Laser alignment of thietane 1-oxide at 20 GW/cm²

Treat thietane 1-oxide (SMILES O=S1CCC1), in one puckered conformation, as a rigid rotor with polarizabilities 10.7, 8.82 and 7.63 Å³ along its principal axes of inertia a, b and c (B3LYP/def2-SVPD), in a linearly polarized, nonresonant laser. With no angular momentum about the polarization, a state is a function of the polarization's direction n = (x, y, z) in that frame. In GHz, with L = −i n×∇ on the unit sphere, rounded rotational constants, a coupling of 0.3163 per Å³·GW/cm² and an isotropic shift dropped,

H = 8.56 L_x² + 3.47 L_y² + 2.91 L_z² − 19.4x² − 7.5y².

Ignoring nuclear spin, bound the ground level E, the distance δ to the lowest level that is odd under n → −n, and the alignment ⟨x²⟩. All claims are about this model, not about experiment.

Bounds, including derived ones, are rounded outwards (lower ones down, upper ones up). Percentages come from the printed numbers.

Write X = x², Y = y² and Z = z², so that X + Y + Z = 1. Since ‖(iL_x − w·yz)ψ‖² ≥ 0, L_x² ≥ w(Z − Y) − w²YZ for any real w, and cyclically for the other axes. The choices w = (−0.23, 1.61, −1.38) give

8.56 L_x² ≥ −1.9688(Z − Y) − 0.452824YZ,
3.47 L_y² ≥ 5.5867(X − Z) − 8.994587ZX,
2.91 L_z² ≥ −4.0158(Y − X) − 5.541804XY,

so H ≥ U ≈ −9.7975X − 9.547Y − 7.5555Z − 0.4528YZ − 8.9946ZX − 5.5418XY. A quadratic on a triangle is lowest at a corner, or at a stationary point of an edge or of the inside. The corners give −9.7975, −9.5470 and −7.5555, and the stationary points −11.0649 at (0.625, 0, 0.375), −11.0605 at (0.523, 0.477, 0) and −11.0651 at (0.607, 0.083, 0.311). Hence E ≥ −11.066, where the potential alone gives −19.4.

The table shows what each square is worth, with the other w's optimized again. If the w's add to zero, U is the local energy of the exponential of a quadratic form, as in Barta's method. Slack is the distance to the best upper bound below, −10.273103717, relative to the zero-point energy 9.13.

choice | bound | slack
all three free | −11.066 | 8.7%
sum zero: (−0.23, 1.6, −1.37) | −11.067 | 8.7%
without 8.56 L_x² | −11.234 | 11%
without 3.47 L_y² | −13.06 | 31%
without 2.91 L_z² | −12.60 | 25%

Here the third free parameter gains almost nothing over Barta's form.

From above, a constant has energy −26.9/3, so E ≤ −8.966, too high by 14% of the zero-point energy. To converge, keep the spherical harmonics of one parity up to degree J (Ritz's upper bound), and among the rest replace the potential by −19.4. That lowers H and leaves only degree J + 2 coupled, while higher degrees lie above 2.91(J + 4)(J + 5) − 19.4.

J (even, odd) | E | odd level | δ | time
0, 1 | [−11.1, −8.9] | [−7.42, −6.75] | [1.4, 4.4] | 10 ms
2, 3 | [−10.276, −10.255] | [−7.2723, −7.2693] | [2.982, 3.007] | 10 ms
4, 5 | [−10.273107, −10.273067] | [−7.2719868, −7.2719838] | [3.00108, 3.00113] | 10 ms
6, 7 | [−10.273103739, −10.273103717] | [−7.2719865967, −7.2719865951] | [3.00111, 3.00112] | 20 ms

This passes the three squares at J = 2. Without the laser δ would be 6.38, so it is now 0.47 of that. E is concave in the coefficient 19.4 of −x², with slope −⟨x²⟩. It is at least −10.17397 at 19.2 and −10.37268 at 19.6, and at most −10.2731 midway. So (−10.17397 + 10.2731)/0.2 ≤ ⟨x²⟩ ≤ (−10.2731 + 10.37268)/0.2, and the a axis of thietane 1-oxide has 0.4956 ≤ ⟨x²⟩ ≤ 0.4979. The last Ritz state has means (0.497, 0.264, 0.239) for (X, Y, Z), uncertified.

Gaps and ratios use the printed bounds unless stated. Intermediate decimals and uncertified values are each rounded from full precision.